Raising a lower bound with cutting planes, one fixed square at a time: 6 electrons in 6 orbitals of triplet methylketene

Triplet methylketene (C₃H₄O, SMILES CC=C=O, with its heavy atoms numbered from the left). Its heavy atoms lie in the xy plane. Bond lengths in Å: C2–C3 1.40; C3–O 1.21. We keep 6 electrons in 6 localized ROHF/6-31G* orbitals of the triplet, and freeze the other 24. Filled in the mean field: 1 = σ(C3–O), 2 = πz(C3–O). Half filled: 3 = pz(C2), 4 = π*(C3–O). Empty: 5 = πz*(C2–C3–O), 6 = σ*(C3–O).

Let a_p and b_p remove an up and a down electron from orbital p, and E_pq = a_p†a_q + b_p†b_q. Then H = Σ h_pq E_pq + ½ Σ (pq|rs) (E_pq E_rs − δ_qr E_ps) is defined by these rounded integrals, with h_pq = h_qp and (pq|rs) = (qp|rs) = (rs|pq). Any others are set to zero. That can drop small repulsion integrals, apart from their mean field, which we add to h. With that and the rounding, this H is only a model of the active space. Energies are in millihartree.
h11 = −4121, h22 = −3009, h33 = −1870, h44 = −2456, h55 = −2339, h66 = −2417, h14 = 94, h16 = 199, h23 = 184, h25 = −70, h35 = 394, h46 = −87
(11|11) = 911, (11|22) = 641, (11|33) = 308, (11|44) = 487, (11|55) = 528, (11|66) = 766, (22|22) = 590, (22|33) = 295, (22|44) = 415, (22|55) = 471, (22|66) = 580, (33|33) = 470, (33|44) = 320, (33|55) = 368, (33|66) = 320, (44|44) = 539, (44|55) = 464, (44|66) = 493, (55|55) = 514, (55|66) = 528, (66|66) = 710
(12|12) = 80, (13|13) = 6, (14|14) = 22, (15|15) = 24, (16|16) = 169, (23|23) = 47, (24|24) = 13, (25|25) = 114, (26|26) = 33, (34|34) = 7, (35|35) = 76, (36|36) = 5, (45|45) = 32, (46|46) = 32, (56|56) = 39
(11|14) = −48, (11|16) = −91, (11|23) = −79, (11|25) = 37, (11|35) = −107, (11|46) = 38, (22|14) = −27, (22|16) = −83, (22|23) = −83, (22|25) = 71, (22|35) = −98, (22|46) = 28, (33|14) = −2, (33|16) = 15, (33|23) = 41, (33|25) = −14, (33|35) = 71, (33|46) = −13, (44|14) = 11, (44|16) = 29, (44|25) = −49, (44|35) = −56, (44|46) = −2, (55|14) = −3, (55|16) = 24, (55|23) = −4, (55|25) = −41, (55|35) = −54, (66|14) = −33, (66|16) = −50, (66|23) = −54, (66|25) = 12, (66|35) = −97, (66|46) = 18
(12|13) = −16, (12|24) = 2, (12|26) = −10, (12|34) = 4, (12|36) = 16, (12|45) = −16, (12|56) = −46, (13|15) = −7, (13|24) = 2, (13|26) = 10, (13|36) = −3, (13|56) = 6, (14|16) = 25, (14|23) = 11, (14|25) = −19, (14|35) = 5, (14|46) = −3, (15|24) = −7, (15|26) = −26, (15|45) = 11, (15|56) = 12, (16|23) = 57, (16|25) = −105, (16|35) = 18, (16|46) = −26, (23|25) = −59, (23|35) = 34, (23|46) = −16, (24|26) = 7, (24|34) = 2, (24|45) = −11, (24|56) = −3, (25|35) = −7, (25|46) = 18, (26|36) = −4, (26|45) = −6, (26|56) = −5, (34|45) = −7, (34|56) = −2, (35|46) = −8, (36|56) = −12, (45|56) = 13

E₀ is the lowest energy of this finite-basis H for 6 electrons with total spin 1. ⟨H⟩ is linear in the moments γ_pq = ⟨E_pq⟩ and Γ(pq|rs) = ⟨E_pq E_rs⟩ − δ_qr γ_ps, the spin-free one- and two-electron reduced density matrices (RDMs). As H is real, we can take the state to be real, with γ_pq = γ_qp and Γ(pq|rs) = Γ(rs|pq) = Γ(qp|sr). Minimizing ⟨H⟩ over all values of the moments that meet a chosen set of necessary conditions is a semidefinite program, and gives a lower bound (the variational 2-RDM method, or bootstrap).

Our operators are the excitations E_pq, the triplet excitations M_pq = √6 b_p†a_q, the singlet pairs S_pq = b_q a_p + b_p a_q, the triplet pairs T_pq = √6 a_q a_p, the hole pairs S† and T†, and c_p = √2 a_p and c†. The square roots only clear fractions. Averaging a state over all directions of its spin leaves γ and Γ unchanged, so we always do so, for trial states too. Then γ and Γ determine the averages of our operators' products. Normal ordering gives
⟨E_pq†E_rs⟩ = δ_pr γ_qs + Γ(qp|rs)
⟨M_pq†M_rs⟩ = 3δ_pr γ_qs − Γ(qp|rs) − 2Γ(qs|rp)
⟨S_pq†S_rs⟩ = Γ(pr|qs) + Γ(ps|qr)
⟨T_pq†T_rs⟩ = Γ(pr|qs) − Γ(ps|qr)
For holes, add 2δ_pq w_rs + 2δ_rs w_pq − δ_ps w_rq − δ_rq w_ps to each Γ(pq|rs), where w = δ − γ.

The N-representability conditions that we impose are:
- Sum rules, two for the number of electrons and one for the total spin: Σ γ_pp = 6, Σ_r Γ(pq|rr) = 5γ_pq and Σ Γ(pq|qp) = −10.
- Box bounds: 0 ≤ γ_pp ≤ 2, 0 ≤ Γ(pp|qq) ≤ 4, and any other γ is within ±1 and Γ within ±2.
- ⟨A†A⟩ ≥ 0 for each single operator A above.
- The square O†O has ⟨O†O⟩ ≥ 0 for every real combination O of the operators in a chosen basis, so that their moment matrix ⟨A†B⟩ is positive semidefinite. It has a block for each type of operator, and the constant 1 counts as type E. Complete blocks give the P (S, T), Q (S†, T†) and G (E, M) conditions.

This H is small enough to diagonalize, so we do that first. To make a trial state, we take the main kets of the exact lowest state, and optimize and round their amplitudes. This trial state, which we don't normalize, gives an upper bound. In its kets, pq creates the singlet pair a_p†b_q† + a_q†b_p†, pp creates a_p†b_p†, and a lone p creates a_p†.
ψ = 200|11 22 3 4⟩ − 22|11 55 3 4⟩ + 18|11 35 2 4⟩ − 16|11 33 2 4⟩ + 13|11 33 4 5⟩ − 10|22 66 3 4⟩ + 7|11 45 2 3⟩ + 5|16 25 3 4⟩ + 4|16 33 2 4⟩ − 3|11 25 3 6⟩ − 3|11 33 2 6⟩ − 3|11 66 3 4⟩ − 3|12 56 3 4⟩ + 2|12 33 4 6⟩ + 2|12 44 3 5⟩ + 2|22 44 3 6⟩ − 2|22 55 3 4⟩ + 2|22 66 1 3⟩ + 2|55 66 3 4⟩ + |16 22 4 5⟩ + |16 55 3 4⟩
Its energy is U ≈ −11494.107, and its correlation energy, counted from its first ket, is 48. The orbitals hold 1.99, 1.94, 1.01, 1.00, 0.04 and 0.01 electrons, each rounded separately. By the gap we mean U minus the lower bound, and by a gain or loss a rise or fall of the lower bound. We also solve with complete blocks beforehand, and use that bound and E₀ to judge our progress and decide when to stop.

We start with these operators in the basis:
Complete blocks: S, T
The bound is then −12673.

Instead of enlarging the basis, we now add cutting planes: single conditions ⟨O†O⟩ ≥ 0, in which O has up to 3 terms with fixed coefficients. The most violated cut on a few operators is the lowest eigenvector of their moment matrix at the minimizer. We also try 1 − θ times that matrix plus θ times the trial state's, which favours an O that nearly annihilates ψ. The eigenvectors are scaled and rounded to integers.

If the square averages to −v at the minimizer and to s in ψ, then moving the minimizer a fraction v/(v + s) of the way to ψ satisfies the cut. So its gain has the ceiling gap × v/(v + s). At each step we search all the operators, in the basis or not, for small sets that give a violated cut, and shortlist up to ten by cheap estimates that use ψ. We make their cuts for θ = 0, 0.5, 0.8 and 0.95, and discard any that the minimizer satisfies. We try the rest by solving again, and keep the best. Those that we show or work through are picked afterwards: the winner, and a random sample that favours cuts from the same set. Choices are made before rounding, and ties or very near ties are broken arbitrarily. Gains, losses and computed bounds follow from the rounded gaps, so a very small gain or loss shows as zero. Moments, matrix entries, weights and other diagnostics are each rounded from unrounded values, so they can disagree in the last digits, or show as zero when small. Numbers are computed in floating point unless they are called proved. Proved bounds are rounded outwards, and the windows between them come from the printed numbers. By the minimizer we mean the optimal moments, taken near their analytic centre if they aren't unique.

Step 1, showing only what we keep:
step | gap | θ | O | ⟨O†O⟩ | in ψ | ceiling | gain
1 | 1179 | 0.95 | 5 E23 + 5 E33 − 3 E11 | −83 | 1.4 | 1159 | 130

The dual solution is a certificate: it writes ⟨H⟩ as the bound plus nonnegative terms, such as weighted squares. A term's slack is its value in ψ, so the slacks add up to the gap and show where the bound, or ψ, falls short. In a tight certificate, an operator's square can therefore have a large weight only if the operator nearly annihilates ψ. A certificate's split into squares isn't unique, so squares that we quote in different places can come from different splits.

Step 2. The gap is 1049. We try 6 cuts, and show 4.
The minimizer has Γ(12|12) = −1.61 (0.00 in ψ; coefficient 80 in ⟨H⟩, counting every term with this moment) and Γ(11|25) = −1.76 (−0.08 in ψ; coefficient 74 in ⟨H⟩). For A = M12, B = M15 and C = M21,
⟨A†A⟩ = 3γ22 − 2Γ(11|22) − Γ(12|21) = 0.18
⟨A†B⟩ = 3γ25 − 2Γ(11|25) − Γ(12|51) = 2.09, ⟨B†B⟩ = 3γ55 − 2Γ(11|55) − Γ(15|51) = 0.25
⟨A†C⟩ = −3Γ(12|12) = 4.83, ⟨B†C⟩ = −3Γ(12|15) = −1.41, ⟨C†C⟩ = 3γ11 − 2Γ(11|22) − Γ(12|21) = 0.66
In ψ, these entries are 0.02; 0.00, 0.01; −0.01, 0.00, 0.16.
θ | O | ⟨O†O⟩ | in ψ | ceiling | gain
0 | A − B − C | −16 | 0.2 | 1036 | 95
0 | E12 − E13 − E15 | −8.2 | 0.02 | 1046 | 63
0 | E12 + E21 | −3.1 | 0.08 | 1023 | 60
0.5 | T12† + T15† | −3.9 | 0.03 | 1041 | 62
We keep the square of M12 − M15 − M21. Since M21 puts an electron into the nearly full πz(C3–O), it nearly annihilates ψ, and its square averages to only 0.16 there.

Step 3. The gap is 954. We try 11 cuts, and show 6.
Terms with most slack, taking at most one from each block: the square of S22 + 0.9 S25 − 0.63 S23 − 0.56 S35 + … with weight 42 has 153; the square of T34 + 0.64 T24 − 0.32 T13 − 0.26 T12 + … with weight 36 has 149.
The minimizer has Γ(12|31) = 2 (−0.08 in ψ; coefficient −32 in ⟨H⟩) and Γ(11|23) = −0.65 (0.16 in ψ; coefficient −158 in ⟨H⟩). For A = T12†, B = T13† and C = T34†,
⟨A†A⟩ = 6 − 3γ11 − 3γ22 + Γ(11|22) − Γ(12|21) = 0.16
⟨A†B⟩ = −3γ23 + Γ(11|23) − Γ(12|31) = −2.23, ⟨B†B⟩ = 6 − 3γ11 − 3γ33 + Γ(11|33) − Γ(13|31) = 0.19
⟨A†C⟩ = Γ(13|24) − Γ(14|23) = 1.17, ⟨B†C⟩ = 3γ14 + Γ(13|34) − Γ(14|33) = 1.09, ⟨C†C⟩ = 6 − 3γ33 − 3γ44 + Γ(33|44) − Γ(34|43) = 1.36
In ψ, these entries are 0.005; 0.00, 0.016; 0, 0.00, 1.96.
θ | O | ⟨O†O⟩ | in ψ | ceiling | gain
0 | 2A + 2B − C | −24 | 2.0 | 881 | 84
0.8 | 3A + 3B − C | −49 | 2.1 | 915 | 77
0.95 | A + B | −4.1 | 0.02 | 949 | 43
0.95 | E12 − E13 | −3.7 | 0.02 | 949 | 49
0.5 | M11 + M23 | −6.1 | 0.13 | 934 | 38
0.8 | S12† − S13† | −2.9 | 0.01 | 951 | 36
We keep the square of 2 T12† + 2 T13† − T34†. Since T13† puts an electron into the nearly full σ(C3–O), it nearly annihilates ψ, and its square averages to only 0.016 there.

Step 4. The gap is 870. We try 19 cuts, and show 5.
Slack in each block or other part of the certificate, leaving out any that rounds to zero: single operators 10, cuts 14, S 369, T 477.
The minimizer has γ55 = 0.71 (0.04 in ψ) and Γ(11|25) = −1.47 (−0.08 in ψ; coefficient 74 in ⟨H⟩). For A = T15†, B = T12† and C = T13†,
⟨A†A⟩ = 6 − 3γ11 − 3γ55 + Γ(11|55) − Γ(15|51) = 0.29
⟨A†B⟩ = −3γ25 + Γ(11|25) − Γ(12|51) = −2.136, ⟨B†B⟩ = 6 − 3γ11 − 3γ22 + Γ(11|22) − Γ(12|21) = 0.29
⟨A†C⟩ = −3γ35 + Γ(11|35) − Γ(13|51) = 2.057, ⟨B†C⟩ = −3γ23 + Γ(11|23) − Γ(12|31) = −0.282, ⟨C†C⟩ = 6 − 3γ11 − 3γ33 + Γ(11|33) − Γ(13|31) = 0.293
In ψ, these entries are 0.029; −0.001, 0.005; 0.002, 0.00, 0.016.
θ | O | ⟨O†O⟩ | in ψ | ceiling | gain
0 | 2A + B − C | −14 | 0.1 | 864 | 88
0.95 | B − C + A | −6.9 | 0.04 | 865 | 57
0.8 | 5 E16 − E52 | −6.1 | 1.1 | 737 | 28
0 | 2 E23 − 2 E25 + E32 | −13 | 1.1 | 802 | 22
0 | T12† + T15† | −3.7 | 0.03 | 863 | 38
We keep the square of 2 T15† + T12† − T13†.

Step 5. The gap is 782. We try 13 cuts, and show 5.
The minimizer has Γ(11|14) = 0.67 (0.00 in ψ; coefficient −96 in ⟨H⟩) and Γ(12|31) = 1.53 (−0.08 in ψ; coefficient −32 in ⟨H⟩). For A = M11, B = M14 and C = M23,
⟨A†A⟩ = 3γ11 − 3Γ(11|11) = 0.59
⟨A†B⟩ = 3γ14 − 3Γ(11|14) = −3.15, ⟨B†B⟩ = 3γ44 − 2Γ(11|44) − Γ(14|41) = 0
⟨A†C⟩ = −Γ(11|23) − 2Γ(12|31) = −2.64, ⟨B†C⟩ = −2Γ(12|34) − Γ(14|32) = 0.79, ⟨C†C⟩ = 3γ33 − 2Γ(22|33) − Γ(23|32) = 0.23
In ψ, these entries are 0.02; 0.00, 0.02; 0.00, 0.00, 0.11.
θ | O | ⟨O†O⟩ | in ψ | ceiling | gain
0 | 2A + 2B + C | −30 | 0.3 | 774 | 19
0.95 | 2 E13 − E12 − E24 | −12 | 0.1 | 776 | 26
0 | 2 E16 + 2 E23 − E52 | −9.3 | 1.5 | 673 | 32
0.8 | M11 + M14 | −5.7 | 0.04 | 777 | 21
0 | S22† + S33† | −3.2 | 0.06 | 768 | 25
We keep the square of 2 E16 + 2 E23 − E52.

Step 6. The gap is 750. We try 10 cuts, and show 5.
The minimizer has Γ(22|23) = 0.68 (0.08 in ψ; coefficient −166 in ⟨H⟩) and Γ(22|22) = 1.35 (1.92 in ψ). For A = S22†, B = S23† and C = S25†,
⟨A†A⟩ = 4 − 4γ22 + 2Γ(22|22) = 0
⟨A†B⟩ = −2γ23 + 2Γ(22|23) = 1.587, ⟨B†B⟩ = 2 − γ22 − γ33 + Γ(22|33) + Γ(23|32) = 0.65
⟨A†C⟩ = −2γ25 + 2Γ(22|25) = −1.089, ⟨B†C⟩ = −γ35 + Γ(22|35) + Γ(23|52) = 0.185, ⟨C†C⟩ = 2 − γ22 − γ55 + Γ(22|55) + Γ(25|52) = 0.123
In ψ, these entries are 0.06; −0.01, 0.02; −0.02, 0.01, 0.02.
θ | O | ⟨O†O⟩ | in ψ | ceiling | gain
0 | 2A − B + C | −10 | 0.2 | 735 | 32
0.8 | A − B + C | −4.9 | 0.06 | 741 | 35
0 | 2 E13 − 2 E24 − E12 | −17 | 0.1 | 746 | 22
0.8 | M11 + M14 | −4.6 | 0.04 | 744 | 15
0.95 | S12† − S13† | −2.6 | 0.01 | 747 | 13
We keep the square of S22† − S23† + S25†.

Step 7. The gap is 715. We try 10 cuts, and show 6.
Terms with most slack: the square of S66 + 0.97 S25 − 0.83 S16 + 0.72 S11 + … with weight 35 has 107; the square of T36 − T56 − 0.98 T34 − 0.81 T24 + … with weight 20 has 102.
The minimizer has Γ(11|23) = 1.09 (0.16 in ψ; coefficient −158 in ⟨H⟩) and Γ(12|13) = 1.03 (0.00 in ψ; coefficient −32 in ⟨H⟩). For A = M12, B = M13 and C = M31,
⟨A†A⟩ = 3γ22 − 2Γ(11|22) − Γ(12|21) = 0.57
⟨A†B⟩ = 3γ23 − 2Γ(11|23) − Γ(12|31) = −2.23, ⟨B†B⟩ = 3γ33 − 2Γ(11|33) − Γ(13|31) = 0
⟨A†C⟩ = −3Γ(12|13) = −3.08, ⟨B†C⟩ = −3Γ(13|13) = −0.17, ⟨C†C⟩ = 3γ11 − 2Γ(11|33) − Γ(13|31) = 2.20
In ψ, these entries are 0.02; 0.00, 0.02; 0, 0, 2.95.
θ | O | ⟨O†O⟩ | in ψ | ceiling | gain
0 | 2A + 2B + C | −26 | 3.1 | 639 | 24
0.8 | 3A + 3B + C | −52 | 3.3 | 672 | 31
0.95 | A + B | −3.9 | 0.04 | 708 | 30
0.5 | E13 − E21 − E24 | −6.5 | 0.08 | 706 | 18
0.5 | M13 + M21 | −4.6 | 0.18 | 688 | 7
0 | S11† − S14† | −2.5 | 0.02 | 709 | 14
We keep the square of 3 M12 + 3 M13 + M31.

Step 8. The gap is 684. We try 12 cuts, and show 5.
The minimizer has Γ(11|14) = 0.85 (0.00 in ψ; coefficient −96 in ⟨H⟩) and γ16 = −0.38 (−0.01 in ψ; coefficient 398 in ⟨H⟩). For A = S11†, B = S14† and C = S16†,
⟨A†A⟩ = 4 − 4γ11 + 2Γ(11|11) = 0
⟨A†B⟩ = −2γ14 + 2Γ(11|14) = 1.48, ⟨B†B⟩ = 2 − γ11 − γ44 + Γ(11|44) + Γ(14|41) = 0.18
⟨A†C⟩ = −2γ16 + 2Γ(11|16) = 1.21, ⟨B†C⟩ = −γ46 + Γ(11|46) + Γ(14|61) = −0.06, ⟨C†C⟩ = 2 − γ11 − γ66 + Γ(11|66) + Γ(16|61) = 0
In ψ, these entries are 0.01; 0.00, 0.01; 0.00, 0.00, 0.01.
θ | O | ⟨O†O⟩ | in ψ | ceiling | gain
0 | 2A − B − C | −11 | 0.1 | 678 | 62
0.8 | A − B − C | −5.3 | 0.03 | 680 | 69
0.95 | 14 E14 + E32 | −35 | 2.2 | 644 | 6
0 | S11† − S16† | −2.4 | 0.02 | 678 | 36
0.8 | S12† − S13† + S15† | −2.7 | 0.02 | 679 | 36
We keep the square of S11† − S14† − S16†.

Step 9. The gap is 615. We try 22 cuts, and show 7.
Slack by part: single operators 10, cuts 27, S 246, T 332.
The minimizer has Γ(14|23) = −1.36 (0.00 in ψ; coefficient 22 in ⟨H⟩) and Γ(14|25) = 0.76 (0.01 in ψ; coefficient −38 in ⟨H⟩). For A = E14, B = E32 and C = E52,
⟨A†A⟩ = γ44 + Γ(14|41) = 0
⟨A†B⟩ = Γ(14|23) = −1.358, ⟨B†B⟩ = γ22 + Γ(23|32) = 1.33
⟨A†C⟩ = Γ(14|25) = 0.757, ⟨B†C⟩ = Γ(23|52) = 1.06, ⟨C†C⟩ = γ22 + Γ(25|52) = 1.12
In ψ, these entries are 0.0062; 0, 0.97; 0.01, 0.005, 1.94.
θ | O | ⟨O†O⟩ | in ψ | ceiling | gain
0 | 2A + B − C | −8.1 | 2.9 | 453 | 37
0.8 | 6A + 2B − C | −39 | 5.9 | 534 | 33
0.95 | 22A + 2B − C | −151 | 8.4 | 583 | 15
0.95 | E13 − E15 − E24 | −5.5 | 0.03 | 612 | 18
0.8 | 3 E14 + 2 E16 + E32 | −13 | 0.9 | 575 | 28
0.8 | 2 E14 + 2 E33 − E22 | −11 | 0.2 | 604 | 17
0.95 | 2 T12† + T24† | −10 | 0.1 | 609 | 19
We keep the square of 2 E14 + E32 − E52.

Step 10. The gap is 578. We try 9 cuts, and show 5.
The minimizer has Γ(12|24) = −1.43 (0.00 in ψ; coefficient 4 in ⟨H⟩) and Γ(11|22) = 2.90 (3.87 in ψ). For A = T12†, B = T24† and C = T26†,
⟨A†A⟩ = 6 − 3γ11 − 3γ22 + Γ(11|22) − Γ(12|21) = 0.03
⟨A†B⟩ = 3γ14 + Γ(12|24) − Γ(14|22) = −2.37, ⟨B†B⟩ = 6 − 3γ22 − 3γ44 + Γ(22|44) − Γ(24|42) = 0.94
⟨A†C⟩ = 3γ16 + Γ(12|26) − Γ(16|22) = −1.30, ⟨B†C⟩ = −3γ46 + Γ(22|46) − Γ(24|62) = 0.03, ⟨C†C⟩ = 6 − 3γ22 − 3γ66 + Γ(22|66) − Γ(26|62) = 0.35
In ψ, these entries are 0.005; 0.00, 0.09; −0.01, 0.00, 0.16.
θ | O | ⟨O†O⟩ | in ψ | ceiling | gain
0 | 2A + B + C | −13 | 0.2 | 569 | 22
0.95 | E13 − E24 | −3.5 | 0.03 | 573 | 12
0.8 | M13 − M21 | −4.4 | 0.18 | 555 | 2
0.95 | S11† − S16† | −1.8 | 0.02 | 572 | 17
0 | T12† + T26† | −2.2 | 0.14 | 543 | 19
We keep the square of 2 T12† + T24† + T26†.

Step 11. The gap is 556. We try 9 cuts, and show 6.
The minimizer has Γ(22|22) = 1.12 (1.92 in ψ) and Γ(12|12) = −0.63 (0.00 in ψ; coefficient 80 in ⟨H⟩). For A = S22†, B = S11† and C = S33†,
⟨A†A⟩ = 4 − 4γ22 + 2Γ(22|22) = 0
⟨A†B⟩ = 2Γ(12|12) = −1.27, ⟨B†B⟩ = 4 − 4γ11 + 2Γ(11|11) = 0
⟨A†C⟩ = 2Γ(23|23) = −1.08, ⟨B†C⟩ = 2Γ(13|13) = 0.09, ⟨C†C⟩ = 4 − 4γ33 + 2Γ(33|33) = 0
In ψ, these entries are 0.06; 0.01, 0.01; 0, 0, 0.00.
θ | O | ⟨O†O⟩ | in ψ | ceiling | gain
0 | 2A + B + C | −9.2 | 0.29 | 539 | 30
0.5 | 2B + 2A + C | −14 | 0.4 | 541 | 36
0.8 | B + A + C | −4.5 | 0.09 | 545 | 30
0 | 2 E14 − 2 E25 + E23 | −13 | 0.3 | 543 | 28
0.5 | 2 M14 + 2 M23 − M32 | −27 | 3.4 | 494 | 16
0.95 | S13† − S15† | −1.5 | 0.01 | 552 | 19
We keep the square of 2 S11† + 2 S22† + S33†.

Step 12. The gap is 520. We try 13 cuts, and show 6.
Terms with most slack: the square of T36 − 0.68 T56 − 0.49 T26 − 0.4 T12 + … with weight 65 has 72; the square of S56 + 0.89 S26 − 0.88 S12 − 0.86 S15 + … with weight 45 has 68.
The minimizer has γ16 = −0.33 (−0.01 in ψ; coefficient 398 in ⟨H⟩) and Γ(11|11) = 1.58 (1.98 in ψ). For A = S11† and B = S16†,
⟨A†A⟩ = 4 − 4γ11 + 2Γ(11|11) = 0
⟨A†B⟩ = −2γ16 + 2Γ(11|16) = 0.92, ⟨B†B⟩ = 2 − γ11 − γ66 + Γ(11|66) + Γ(16|61) = 0
In ψ, these entries are 0.01; 0.00, 0.01.
θ | O | ⟨O†O⟩ | in ψ | ceiling | gain
0 | A − B | −1.8 | 0.02 | 514 | 20
0.95 | E13 − E15 − E24 | −4.7 | 0.03 | 517 | 17
0.5 | 3 E16 + E32 − E52 | −6.3 | 2.0 | 395 | 42
0.8 | 5 S11† − 5 S16† + S66† | −59 | 2.4 | 500 | 36
0.5 | S13† − S15† | −1.5 | 0.01 | 517 | 13
0.8 | T14† + T23† | −3.7 | 0.08 | 509 | 9
We keep the square of 3 E16 + E32 − E52.

Steps 13 to 24, showing only what we keep:
step | gap | θ | O | ⟨O†O⟩ | in ψ | ceiling | gain
13 | 478 | 0 | 2 E25 − 2 E44 + E11 | −7.8 | 0.18 | 467 | 27
14 | 451 | 0.5 | 4 S11† − 4 S16† + S66† | −30 | 2.6 | 415 | 28
15 | 423 | 0.95 | 2 T12† + T26† | −4.1 | 0.14 | 409 | 34
16 | 389 | 0.8 | 2 S12† − S26† | −2.3 | 0.05 | 381 | 22
17 | 367 | 0 | S13† − S15† | −1.7 | 0.01 | 365 | 17
18 | 350 | 0 | 2 S22† + 2 S25† + S55† | −9.2 | 2.7 | 271 | 9
19 | 341 | 0 | M12 − M15 | −2.5 | 0.03 | 337 | 19
20 | 322 | 0 | S12† − S13† | −1.8 | 0.01 | 320 | 11
21 | 311 | 0 | 2 E14 + E23 − E25 | −6.4 | 0.14 | 304 | 8
22 | 303 | 0 | S12† − S24† | −2.2 | 0.03 | 299 | 12
23 | 290.6 | 0 | 2 S22† + 2 S33† − S35† | −10 | 0.7 | 272 | 7.1
24 | 283.5 | 0 | 2 M13 − 2 M24 + M12 | −26 | 0.5 | 278 | 5.0

With 24 cuts, the bound is −11772.6 and the gap is 278.5. We stop here to keep the program small. These are the cuts' weights in the final certificate, and what each is now worth:
step | gain when added | weight now | loss if removed now
1 | 130 | 1.0 | 55
2 | 95 | 0 | 0.0
3 | 84 | 0 | 0.0
4 | 88 | 10 | 113
5 | 32 | 7.4 | 27
6 | 35 | 30 | 113
7 | 31 | 1.8 | 62
8 | 69 | 21 | 96
9 | 37 | 4.2 | 19.3
10 | 22 | 5.8 | 54
11 | 36 | 4.0 | 33
12 | 42 | 13 | 75
13 | 27 | 0.35 | 0.2
14 | 28 | 2.5 | 57
15 | 34 | 11 | 32
16 | 22 | 24 | 33
17 | 17 | 15 | 20.0
18 | 9 | 4.2 | 37
19 | 19 | 24 | 43
20 | 11 | 9.1 | 14.9
21 | 8 | 2.3 | 12.4
22 | 12 | 10 | 15.0
23 | 7.1 | 1.2 | 8.7
24 | 5.0 | 0.24 | 5.0
Putting the cuts' terms into the basis instead (36 more operators), so that the solver can choose the coefficients, leaves a gap of 117.8.

For comparison, we can always take the most violated cut that we find, with θ = 0. To offset the factors √6, we divide the violations in blocks M, T and T† by 3 before comparing them. That gives these cuts and gaps: S11† + S22† → 1108; 2 E23 + 2 E32 − E11 → 1026; E13 − E21 − E24 → 976; E12 − E13 − E15 → 931; 2 S22† + 2 S33† + S11† → 919; 2 E25 + E11 − E33 → 882; 2 E14 − E22 + E33 → 843; 2 E23 − 2 E25 + E61 → 813; S11† − S14† → 785; E13 + E15 + E24 → 776. After as many cuts, the search above had 556.

Completing every block, which gives all of P, Q and G, would leave a gap of 11.33. Adding the T1 and T2 conditions as well, ⟨O†O + OO†⟩ ≥ 0 for every cubic O, would leave 2.513.

The sum-of-squares certificate for the conditions that we chose, rounded to rational numbers and verified in exact arithmetic, proves E₀ ≥ −11772.7.

With the trial state, we have proved −11772.7 ≤ E₀ ≤ −11494.1, a window of 278.6, or 5.8 times ψ's correlation energy. Our earlier diagonalization gave E₀ ≈ −11495.6, so the lower bound is off by 277.1 and the upper by 1.5.